A particle in a polyomino of 15 squares with one partition

· · · · A ·
B C D E F G
H I J K L ·
· M N O · ·

A to O are unit squares. A wall of zero thickness stands between D and E. Bound the lowest eigenvalue λ of the continuum −∇² in the lettered region, with ψ = 0 on its walls. Which shared edges matter most to the lower bound?

Bounds are rounded outwards (lower ones down, upper ones up). Gaps and losses come from the printed bounds.

Enlarging the region lowers λ, so the enclosing 6×4 box gives λ ≥ π²(1/36 + 1/16) ≥ 0.8910. Rounding it into a disc of the same area 15 also lowers it (Faber–Krahn), so λ ≥ 2.4048²π/15 ≥ 1.211. Along a wall-to-wall chord of length ℓ, the kinetic energy is at least π²/ℓ² per unit probability. Summed over the axis-parallel chords through a point, 1/ℓ² is 1/25 + 1/9 = 34/225 in I, J, K and L; 1/9 + 1/9 = 2/9 in C, D, E, F, M, N and O; 1/25 + 1/4 = 29/100 in H; 1/9 + 1/4 = 13/36 in B; 1/9 + 1 = 10/9 in A and G. So λ ≥ 34π²/225 ≥ 1.491.

The inscribed 3×2 rectangle BCDHIJ gives λ ≤ 13π²/36 ≤ 3.565. A better trial state mixes the normalized ground states of four rectangles, each extended by zero: u₁ on BCDHIJ (3×2, level 3.565), u₂ on CDIJMN (2×3, level 3.565), u₃ on IJKMNO (3×2, level 3.565) and u₄ on EFKL (2×2, level 4.935). Where they overlap, (∫uᵢuⱼ, ∫∇uᵢ·∇uⱼ) is (0.656, 1.44) for u₁u₂ and u₂u₃; (0.193, −0.458) for u₁u₃; (0.0593, −0.353) for u₃u₄. These are rounded to the safe side, and ψ = 9u₁ + 4u₂ + 10u₃ + 2u₄ has ∫ψ² ≥ 337.824 and ∫|∇ψ|² ≤ 844.365, so λ ≤ 2.500.

Hersch's method gives each shared edge its own number p, and adds p∫ψ² over that edge to the energy on one side and −p∫ψ² on the other, which changes nothing in total. Each square then separates into intervals with these Robin coefficients at their ends (∞ at walls), and λ is at least the lowest square's level. The table gives each interval's two coefficients and its ground state, with rounded constants and coordinates measured within the square, and adds up the exact levels, each rounded down.

square | x ends: ground state | y ends: ground state | level ≥
A | (∞, ∞): sin(πx) | (−2.83, ∞): sinh(2.81(1−y)) | 9.869 − 7.894 = 1.975
B | (∞, −0.82): sin(0.722x) | (−0.45, ∞): sin(1.22(1−y)) | 0.520 + 1.479 = 1.999
C | (0.82, −0.05): cos(0.759x − 0.82) | (−0.48, ∞): sin(1.19(1−y)) | 0.575 + 1.407 = 1.982
D | (0.05, ∞): sin(1.60(1−x)) | (−1.19, ∞): sinh(0.769(1−y)) | 2.566 − 0.593 = 1.973
E | (∞, 0.4): sin(1.79x) | (−1.38, ∞): sinh(1.11(1−y)) | 3.206 − 1.231 = 1.975
F | (−0.4, 2.83): sin(0.837(1−x) + 0.29) | (−0.07, 2.83): sin(1.13(1−y) + 0.38) | 0.701 + 1.275 = 1.976
G | (−2.83, ∞): sinh(2.81(1−x)) | (∞, ∞): sin(πy) | −7.894 + 9.869 = 1.975
H | (∞, −1.4): sinh(1.14x) | (∞, 0.45): sin(1.81y) | −1.301 + 3.290 = 1.989
I | (1.4, −0.13): sin(0.867x + 0.55) | (0.94, 0.48): cos(1.11y − 0.70) | 0.752 + 1.233 = 1.985
J | (0.13, 0.46): cos(0.735x − 0.18) | (0.53, 1.19): cos(1.20y − 0.42) | 0.539 + 1.435 = 1.974
K | (−0.46, 1.2): sin(0.388(1−x) + 0.31) | (0.84, 1.38): cos(1.35y − 0.56) | 0.150 + 1.827 = 1.977
L | (−1.2, ∞): sinh(0.790(1−x)) | (∞, 0.07): sin(1.61y) | −0.625 + 2.605 = 1.980
M | (∞, −0.31): sin(1.34x) | (∞, −0.94): sin(0.422y) | 1.806 + 0.177 = 1.983
N | (0.31, 0.43): cos(0.833x − 0.36) | (∞, −0.53): sin(1.13y) | 0.693 + 1.284 = 1.977
O | (−0.43, ∞): sin(1.24(1−x)) | (∞, −0.84): sin(0.682y) | 1.527 + 0.464 = 1.991

Hence λ ≥ 1.973, set by D. Subdividing tightens this. Each row below uses the optimal p on its grid for the lower bound, and Rayleigh–Ritz with piecewise biquadratic functions for the upper one. Graded parts grow as 1:3:5:… from both ends.

parts per side | numbers p | functions | lower | upper | gap/upper | time
1 | 19 | 39 | 1.980 | 2.274 | 13% | 7 ms
2 equal | 98 | 197 | 2.082 | 2.241 | 7.1% | 10 ms
4 equal | 436 | 873 | 2.144 | 2.226 | 3.7% | 40 ms
8 equal | 1832 | 3665 | 2.177 | 2.218 | 1.8% | 0.1 s
8 graded | 1832 | 3665 | 2.193 | 2.213 | 0.90% | 0.2 s
16 graded | 7504 | 15009 | 2.2054 | 2.2112 | 0.26% | 0.8 s

The certificate's 1.973 closes 67% of the gap between the chords' 1.491 and the upper bound 2.2112.

The undivided squares give 1.980 with optimal p. Here one edge at a time is held at p = 0, a plain Neumann cut, and the others are re-optimized.

edge | size of its best p | λ ≥ | loss
D–J | 1.19 | 1.711 | 0.269
H–I | 1.40 | 1.787 | 0.193
E–K | 1.38 | 1.806 | 0.174
I–M | 0.94 | 1.828 | 0.152
J–N | 0.53 | 1.874 | 0.106
K–O | 0.84 | 1.875 | 0.105
K–L | 1.20 | 1.889 | 0.091
J–K | 0.46 | 1.890 | 0.090
C–I | 0.48 | 1.918 | 0.062
A–F | 2.83 | 1.935 | 0.045
F–G | 2.83 | 1.942 | 0.038
B–C | 0.83 | 1.946 | 0.034
N–O | 0.43 | 1.960 | 0.020
M–N | 0.31 | 1.968 | 0.012

No other edge costs more than the last row. The largest p, 2.83 at F–G (tied with one other), isn't the most needed: its two squares hold 0.5% of the best trial state, and those of D–J hold 33%.